Ternary alloy on the honeycomb lattice: how to share the energy among clusters

The infinite honeycomb lattice consists of the integer points (x, y) with x − y not divisible by 3, with metric R² = x² + xy + y². Each site holds an atom X, Y or Z. An X or Y has the energy −μ, and a pair of them has V, labelled by its symmetry class and species. Z has no energy.

class | R² | example | pairs per site
1 | 1 | (1,0) to (0,1) | 3/2

Bound the ground-state energy per site, E₀, for (V₁_XX, V₁_YY, V₁_XY, μ_X, μ_Y) = (3, 1, 1, 3, 3), (6, 3, −4, 4, 1) and (4, 1, 3, 2, 1).

With θ and P the fractions of sites and of ordered pairs that hold those species, the energy per site is E = (3/2)V₁_XX P₁_XX + (3/2)V₁_YY P₁_YY + 3V₁_XY P₁_XY − μ_X θ_X − μ_Y θ_Y. If a cluster's energy ε averages to E over its symmetry images, then E₀ ≥ min ε. Equal shares divide each coefficient by the number of such terms in the cluster. Optimized shares, from a linear program, move weight between terms that are congruent under the lattice's symmetries. Consistent marginals also allow differences of congruent products that are not in H, which average to zero too. Every bound is checked exactly on all states. The clusters need not be nested, and a site's letter also stands for its value.

sites | cluster | terms in θ_X, θ_Y, P₁_XX, P₁_YY, P₁_XY | states up to symmetry
2 | a (1,0), b (0,1) | 2, 2, 1, 1, 2 | 6
4 | a (1,−1), b (1,0), c (2,0), d (0,1) | 4, 4, 3, 3, 6 | 30
6 | a (1,0), b (2,0), c (0,1), d (2,1), e (0,2), f (1,2) | 6, 6, 6, 6, 12 | 92

The 2-site cluster can be checked by hand. The table below lists its states up to symmetry, with their sums of the terms in θ_X, θ_Y, P₁_XX, P₁_YY, P₁_XY, and their energies.
For (3, 1, 1, 3, 3), equal shares for (θ_X, θ_Y, P₁_XX, P₁_YY, P₁_XY) are (−3/2, −3/2, 9/2, 3/2, 3/2), which gives ε₁ ≥ −3/2.
For (6, 3, −4, 4, 1), equal shares are (−2, −1/2, 9, 9/2, −6), which gives ε₂ ≥ −17/2.
For (4, 1, 3, 2, 1), equal shares are (−1, −1/2, 6, 3/2, 9/2), which gives ε₃ ≥ −1.

ab | sums of its terms | 2ε₁ | 2ε₂ | 2ε₃
ZZ | 0, 0, 0, 0, 0 | 0 | 0 | 0
ZX | 1, 0, 0, 0, 0 | −3 | −4 | −2
ZY | 0, 1, 0, 0, 0 | −3 | −1 | −1
XX | 2, 0, 1, 0, 0 | 3 | 10 | 8
XY | 1, 1, 0, 0, 1 | −3 | −17 | 6
YY | 0, 2, 0, 1, 0 | −3 | 7 | 1

For (3, 1, 1, 3, 3), take species Y where x − y ≡ 2 mod 3; otherwise species Z (2-site cell). Its moments (θ_X, θ_Y, P₁_XX, P₁_YY, P₁_XY) are (0, 1/2, 0, 0, 0), so E₀ ≤ −3/2. The table gives a lowest state of each cluster under equal shares, and its lower bounds. Gaps, in brackets, are relative to the ordering energy (a uniformly random configuration’s energy minus this one’s), −1 + 3/2 = 1/2. Consistent marginals gain nothing over optimized shares on these clusters. An entry “same” repeats the bound to its left.

sites | lowest state | equal | optimized
2 | ZX | −3/2 | same
4 | XZXX | −9/4 (150%) | −3/2
6 | ZXXZZX | −3/2 | same

So E₀ = −3/2. On 4 sites equal shares pick XZXX, which, averaged over the cluster's symmetries, gives ⟨bˣ⟩ = 0 but ⟨aˣ⟩ = 1 (aˣ is 1 if a holds X, and otherwise 0), although these are congruent.

For (6, 3, −4, 4, 1), take species Y where x − y ≡ 2 mod 3; otherwise species X (2-site cell). Its moments are (1/2, 1/2, 0, 0, 1/2), so E₀ ≤ −17/2. Gaps, in brackets, are relative to the ordering energy, −3/2 + 17/2 = 7. Consistent marginals gain nothing over optimized shares on these clusters.

sites | lowest state | equal | optimized
2 | XY | −17/2 | same
4 | XYXX | −37/4 (11%) | −17/2
6 | XYYXXY | −17/2 | same

So E₀ = −17/2. On 4 sites equal shares pick XYXX, which gives ⟨aˣbʸ⟩ = 1 but ⟨aʸbˣ⟩ = 0.

For (4, 1, 3, 2, 1), take species X where x − y ≡ 2 mod 3; otherwise species Z (2-site cell). Its moments are (1/2, 0, 0, 0, 0), so E₀ ≤ −1. Gaps, in brackets, are relative to the ordering energy, 5/6 + 1 = 11/6. Consistent marginals gain nothing over optimized shares on these clusters.

sites | lowest state | equal | optimized
2 | ZX | −1 | same
4 | XZXX | −3/2 (27%) | −1
6 | ZXXZZX | −1 | same

So E₀ = −1.

The linear programs for the two largest clusters took 0.05 s on 4 sites and 0.04 s on 6 sites.